Inner projections for two electrons in a three-dimensional trap, with screened Coulomb repulsion

Two electrons in ℝ³ have H = ½(p₁² + p₂² + r₁² + r₂²) + V in oscillator units, with V = 8/(r + r³) at distance r. E is the lowest level with relative angular momentum 0 (a singlet) and an unexcited centre of mass.

Bounds are rounded outwards (lower ones down, upper ones up). Gaps come from the printed numbers.

Write the state as f(r) times the free exp(−r²/4). On f, H = 3 + K + V, and means ⟨…⟩ have the weight r² exp(−r²/2). Here Krᵏ = k rᵏ − k(k + 1) rᵏ⁻², so Kr = −2/r + r and Kr² = −6 + 2r². Its levels are 0, 2, 4, … ⟨Krᵏ⟩ = 0 and ⟨r⟩ = μ = 2√(2/π) ≈ 1.595769 give ⟨r⁻¹⟩ = (1/2)μ, ⟨r²⟩ = 3, ⟨r³⟩ = 4μ, ⟨r⁴⟩ = 15, ⟨r⁵⟩ = 24μ, ⟨r⁶⟩ = 105 and ⟨r⁷⟩ = 192μ.

Schwarz's inequality gives V ≥ |g⟩⟨g|/⟨g²/V⟩ for any g. Choosing g = (K − ε)f makes this weaker repulsion solvable: it lifts as many of K's levels above ε as the quadratic form G = ⟨fg⟩ + ⟨g²/V⟩ has negative directions. Try f = 1 + 4r, with Kf = −8/r + 4r and 1/V = (r + r³)/8:
⟨f²⟩ = ⟨1 + 8r + 16r²⟩ = 1 + 8μ + 48 = 49 + 8μ
⟨f Kf⟩ = ⟨−8/r − 32 + 4r + 16r²⟩ = −4μ − 32 + 4μ + 48 = 16
⟨(r + r³)f²⟩ = ⟨r + 8r² + 17r³ + 8r⁴ + 16r⁵⟩ = μ + 24 + 68μ + 120 + 384μ = 144 + 453μ
⟨(r + r³)f Kf⟩ = ⟨−8 − 32r − 4r² − 16r³ + 4r⁴ + 16r⁵⟩ = 40 + 288μ
⟨(r + r³)(Kf)²⟩ = ⟨64/r − 48r³ + 16r⁵⟩ = 32μ − 192μ + 384μ = 224μ.
So G ≈ 60.682 − 186.66ε + 108.36ε², negative from 0.435 to 1.288. Hence E − 3 ≥ 1.287.

At ε = 1.373, one level must be lifted:
f = 1 − 4.5r − 1.4r²
g = 9/r + 7.027 + 1.6785r − 0.8778r²
⟨fg⟩ ≈ ⟨9/r − 33.473 − 42.543r − 18.269r² + 1.6002r³ + 1.2289r⁴⟩ ≈ −120.34
⟨g²/V⟩ ≈ ⟨10.125/r + 15.811 + 20.074r + 16.784r² + 8.7591r³ + 0.60531r⁴ − 1.0936r⁵ − 0.36835r⁶ + 0.096317r⁷⟩ ≈ 120.22.
G ≈ −0.12 < 0, so E − 3 ≥ 1.373. Bazley's projection on 1, 2, 4, 8 and 16 of K's eigenfunctions gives 1.002, 1.328, 1.3784, 1.38202 and 1.38222.

Building f from the first n of 1, r, r², …, with Rayleigh–Ritz in the same, encloses E − 3. Gaps are relative to V's shift of this level, about 1.38.
n | lower | upper | gap | time
2 | 1.31 | 1.44 | 9.4% | 9 ms
3 | 1.373 | 1.385 | 0.87% | 10 ms
4 | 1.38150 | 1.38245 | 0.069% | 10 ms
6 | 1.382328 | 1.382377 | 0.0036% | 20 ms
8 | 1.382357 | 1.382369 | 0.00087% | 30 ms
12 | 1.382367731 | 1.382367801 | 5.1×10⁻⁶% | 70 ms
So 4.382367731 ≤ E ≤ 4.382367801.